A donor off centre in a square quantum well

An electron between hard walls at z = 0 and 0.75 has H = ½p² − 1/r, with r measured from z = 0.09375 on the axis, in effective atomic units. In the continuum, enclose E, the second level with L_z = 0, measured from (8/9)π².

Bounds are rounded outwards (lower ones down, upper ones up), with the costs Δ rounded down, and θ and the lowest K up. Percentages come from the printed bounds, and the one after “at most” is rounded up.

With ρ the distance in the plane, 1/r ≤ 1/ρ gives the two-dimensional level n = 3/2, E ≥ −2/9.

Subband n is sin(nπz/0.75). The next six subbands, 2, 3, 4, 5, 6 and 7, cost 3, 8, 15, 24, 35 and 48 times (8/9)π² more than the lowest, or at least Δ = 26.3, 70.1, 131, 210, 307 and 421. Hydrogen's ground state gives ⟨1/r⟩ ≤ √(2⟨K⟩) for the whole kinetic energy K. The ratio of that bound to K's excess over the threshold falls as K grows. So in the higher subbands it is greatest at their lowest K, about 35.1, where it's √70.2/26.3 ≤ θ = 0.32. So 0.68Δ is left after the attraction. Let V(ρ) be the elements of 1/r from the lowest subband, with V₁ the diagonal one. Keeping that subband alone, the planar well of depth V₁ bounds E from above. Completing a square with each higher subband's remaining cost gives the deeper well W = V₁ + ΣV²/(0.68Δ), which bounds it from below. The table shows three of the V. Its W sums five, unrounded, and charges the rest of the variance to the sixth Δ.
ρ | 1/ρ | V₁ | V to 2 | V to 3 | V to 4 | variance of 1/r | W | 0.97/ρ + 0.01
0.03 | 33.3 | 5.22 | 3.6 | 2.6 | 1.8 | 26 | 6.15 | 32.3
0.06 | 16.7 | 4.57 | 2.6 | 1.4 | 0.77 | 9.6 | 4.99 | 16.2
0.1 | 10.0 | 3.99 | 1.8 | 0.72 | 0.28 | 4.0 | 4.19 | 9.71
0.2 | 5.00 | 3.06 | 0.89 | 0.15 | 0.018 | 0.81 | 3.10 | 4.86
0.4 | 2.50 | 2.04 | 0.29 | −0.017 | −0.0010 | 0.082 | 2.04 | 2.44
0.8 | 1.25 | 1.17 | 0.058 | −0.012 | 0.0021 | 0.0035 | 1.17 | 1.22
2 | 0.500 | 0.494 | 0.0045 | −0.0012 | 3.2e-4 | 2.2e-5 | 0.494 | 0.495
3 | 0.333 | 0.332 | 0.0014 | −3.8e-4 | 1.0e-4 | 2.1e-6 | 0.332 | 0.333
6 | 0.167 | 0.166 | 1.8e-4 | −4.9e-5 | 1.4e-5 | 3.3e-8 | 0.166 | 0.172
10 | 0.100 | 0.100 | 3.8e-5 | −1.1e-5 | 3.0e-6 | 1.6e-9 | 0.100 | 0.107
The last column is proved to exceed W, so E ≥ −0.01 − 0.97²/(2·1.5²) ≥ −0.220. The mean squared separation along z is 0.5625·(43/192 − 0.5/π²) ≈ 0.09748, so far out V₁ ≈ 1/ρ − 0.0487/ρ³.

Fine staircases put V₁'s level between −0.16671 and −0.16643, so E ≤ −0.16643. All the V² add up to the variance of 1/r in the lowest subband, so W's sum can stop after a few terms, with the remainder charged to the next Δ:
terms | next Δ | lower | gap/binding | seconds
0 | 26.3 | −0.16813 | 1.0% | 0.7
1 | 70.1 | −0.16784 | 0.85% | 0.7
2 | 131 | −0.16779 | 0.82% | 0.6
3 | 210 | −0.16778 | 0.81% | 0.6
5 | 421 | −0.16777 | 0.81% | 0.7
So one subband misses at most 0.81% of the binding energy, which is taken at the upper bound. The staircases' own error is 21% of the last gap.

The one-subband state has ⟨ρ⟩ ≈ 4.61 and ⟨V₁⟩ ≈ 0.304, and ⟨V²⟩/Δ is 0.017/26.3 ≈ 6.5e-4 for 2, 0.0037/70.1 ≈ 5.3e-5 for 3, 0.0015/131 ≈ 1.1e-5 for 4, 5.5e-4/210 ≈ 2.6e-6 for 5 and 1.5e-4/307 ≈ 4.9e-7 for 6 (uncertified).

Scaling the whole geometry, with each E measured from its own subband:
width | θ | lower | upper | gap/binding
0.225 | 0.096 | −0.194996 | −0.194733 | 0.14%
0.45 | 0.2 | −0.180552 | −0.179944 | 0.34%
0.6 | 0.26 | −0.173523 | −0.172597 | 0.54%
0.75 | 0.32 | −0.16777 | −0.16643 | 0.81%
0.9 | 0.39 | −0.16300 | −0.16111 | 1.2%